Boundary terms in a cluster bound for the spinless t–V model on a chain with four-rings and six sites per cell at n = 1/2

Spinless fermions move on an infinite one-dimensional lattice with sites A, B, C, D, E and F in each cell. Each cell's bonds, with the far end's cell offset in brackets, are of four types:
  α: A–B, C–D
  β: A–D
  γ: A–F, D–E, A–E(1), F–D(1)
  δ: B–C
Coordination numbers are 4 for A and D, and 2 for B, C, E and F.

  H = Σ_bonds [−t T_ij + V q_i q_j],

with T_ij = c†_i c_j + h.c. and q_i = n_i − ½. Here t = 1 and V = 0.5. There are n = 1/2 fermions per site, or 3 per cell, and e is the ground-state energy per site.

Take the cluster A0 B0 C0 D0 F0 B1 C1 D1 E1, with sites numbered 1 to 9 in that order. Sites are named by position, so B1 is site B of cell 1. Which equalities between the means of equivalent operators raise its lower bound on e most, once the weights of H's own terms are optimized?

Bounds are rounded outwards (lower ones down, upper ones up). Gaps and percentages come from the printed numbers.

Averaging a ground state over the lattice's symmetries keeps its energy and gives equivalent terms equal means. The equivalent sites are A ~ D, B ~ C and E ~ F. So if a cluster operator h has the same total coefficient, for each type of term, as one cell of H, then 6e = ⟨h⟩, which is at least the lowest level λ of h over all sectors of particle number. Particle–hole symmetry makes a chemical potential unnecessary. A cluster's means refer to the lowest state of h, or to a mixture if there are several. The cluster has the bonds α 12 34 78, β 14, γ 15 19 58 89, δ 23 67. Equal weights give
  h = −(2/3)(T_12 + T_34 + T_78) − (T_14 + T_15 + T_19 + T_58 + T_89) − 0.5(T_23 + T_67) + (1/3)(q_1 q_2 + q_3 q_4 + q_7 q_8) + 0.5(q_1 q_4 + q_1 q_5 + q_1 q_9 + q_5 q_8 + q_8 q_9) + 0.25(q_2 q_3 + q_6 q_7),
and e ≥ −0.73078. The largest sector has 126 states. Some of the means that should agree are (uncertified)
  T_12 0.161, T_34 0.411, T_78 0.418;
  q_1 q_2 −0.060, q_3 q_4 −0.094, q_7 q_8 −0.060;
  T_15 0.408, T_58 0.529;
  q_1 q_5 −0.090, q_5 q_8 −0.111;
  T_23 0.691, T_67 0.878;
  q_2 q_3 −0.179, q_6 q_7 −0.201.
The optimized weights round to
  h = −1.18 T_12 − 0.79 T_34 − 0.03 T_78 − T_14 − 2.37(T_15 + T_19)/2 − 1.63(T_58 + T_89)/2 − 0.97 T_23 − 0.03 T_67 + 0.9 q_1 q_2 + 0.1 q_7 q_8 + 0.5 q_1 q_4 + 2.43(q_1 q_5 + q_1 q_9)/2 − 0.43(q_5 q_8 + q_8 q_9)/2 + 0.54 q_2 q_3 − 0.04 q_6 q_7.
With 0, 1, 2, … fermions the lowest levels are about 1.00, −2.75, −4.03, −4.192, −4.194, −4.194, −4.192, −4.03, −2.75, 1.00. The proved minimum gives e ≥ −4.19377/6 ≥ −0.69897. A separate certificate, not shown, has less rounded coefficients, and its own minimum over all particle numbers gives −0.69893.

Upper bounds come from trial states. Uncorrelated sites, filled at random, have energy 0. A Hartree–Fock state in a doubled cell (densities that differ by up to 0.58 on equivalent sites) gives e ≤ −0.67660. A matrix-product state of bond dimension 16 gives e ≤ −0.67791. A gap is the distance from a lower bound to −0.67791, relative to the energy 0.67791 gained over the uncorrelated sites.

If operators O₁ and O₂ are equivalent in the lattice, a multiple of O₁ − O₂ may be added to h, and the best one forces ⟨O₁⟩ = ⟨O₂⟩. Below, operators are averaged over the permutations generated by (5 9). For the five types of operator whose means disagree most, among simple ones on up to three orbitals, imposing just the most violated relation gives
  T_28 − T_17, with mean 0.192: e ≥ −0.69687;
  T_37 − T_26, with mean 0.192: e ≥ −0.69829;
  T_56 − T_35, with mean 0.139: e ≥ −0.69474;
  q_7 T_16 − q_2 T_38, with mean 0.108: e ≥ −0.69529;
  q_2 T_36 − q_7 T_36, with mean 0.078: e ≥ −0.69833.
Each step below makes such trials and keeps the best, reoptimizing all coefficients. An arrow is a translation, and ~ another symmetry.
step | O₁ | O₂ | their sites | ⟨O₁⟩, ⟨O₂⟩ before | both after | lower bound | its rise as a share of the starting gap
1 | T_56 | T_35 | F0 B1 ~ C0 F0 | −0.030, −0.169 | −0.120 | −0.69474 | 20%
2 | q_5 T_16 | q_5 T_38 | F0 A0 B1 ~ F0 C0 D1 | 0.009, −0.039 | −0.017 | −0.69310 | 7.8%
3 | T_28 | T_17 | B0 D1 ~ A0 C1 | 0.042, −0.021 | −0.025 | −0.69272 | 1.8%
4 | q_3 T_24 | q_7 T_68 | C0 B0 D0 → C1 B1 D1 | −0.057, −0.082 | −0.059 | −0.69237 | 1.7%
5 | q_8 T_16 | q_1 T_38 | D1 A0 B1 ~ A0 C0 D1 | 0.011, −0.0005 | 0.004 | −0.69221 | 0.8%
6 | q_8 T_13 | q_1 T_68 | D1 A0 C0 ~ A0 B1 D1 | −0.011, −0.018 | −0.015 | −0.69216 | 0.2%
7 | q_4 T_13 | q_1 T_24 | D0 A0 C0 ~ A0 B0 D0 | −0.003, −0.008 | −0.006 | −0.69211 | 0.2%
8 | q_3 T_59 | q_6 T_59 | C0 F0 E1 ~ B1 F0 E1 | 0.046, 0.040 | 0.045 | −0.69207 | 0.2%
9 | T_26 | T_37 | B0 B1 ~ C0 C1 | 0.054, 0.043 | 0.047 | −0.69207 | 0%

At step 4 the largest mismatch, 0.056 between T_37 and T_26, would have gained 0.00005, against 0.00035 for the one kept.

Optimizing the weights of H's terms imposes 8 relations and gives −0.69893. Whole families add to that:
family | more relations | lower bound | share of that gap closed
+ q_k T_ij | 27 | −0.69224 | 32%
+ T_ij | 3 | −0.69465 | 20%
+ q_i q_j | 7 | −0.69738 | 7.4%
+ the families on up to two orbitals together | 10 | −0.69282 | 29%
+ the families on up to three orbitals together | 37 | −0.69190 | 33%
The single families' largest mismatches at the optimized weights are q_7 T_16 0.034 against q_2 T_38 −0.074; T_28 0.090 against T_17 −0.102; q_1 q_6 0.022 against q_3 q_8 0.007.
The last row took 0.9 s from a warm start, and the nine chosen relations reach 98% of its gain over their starting point.

The gap 0.01399 of the best bound splits among the terms of H by the difference of their uncertified means:
term | coefficient per site | mean in the bound | in the best trial state | part of the gap
T_ij on α bonds | −1/3 | 0.22788 | 0.38550 | −0.05254
q_i q_j on α bonds | 1/6 | −0.05285 | −0.07594 | −0.00385
T_ij on β bonds | −1/6 | 0.51363 | 0.29905 | 0.03576
q_i q_j on β bonds | 1/12 | −0.11531 | −0.06598 | 0.00411
T_ij on γ bonds | −2/3 | 0.47833 | 0.46079 | 0.01169
q_i q_j on γ bonds | 1/3 | −0.10600 | −0.11143 | −0.00181
T_ij on δ bonds | −1/6 | 0.84573 | 0.73966 | 0.01768
q_i q_j on δ bonds | 1/12 | −0.20090 | −0.16568 | 0.00294
These approximate parts add up to 0.01398.

Result: −0.69190 ≤ e ≤ −0.67791, a gap of 2.1%. The lower bound comes from adding the families on up to three orbitals together, by a separate certificate that is not shown.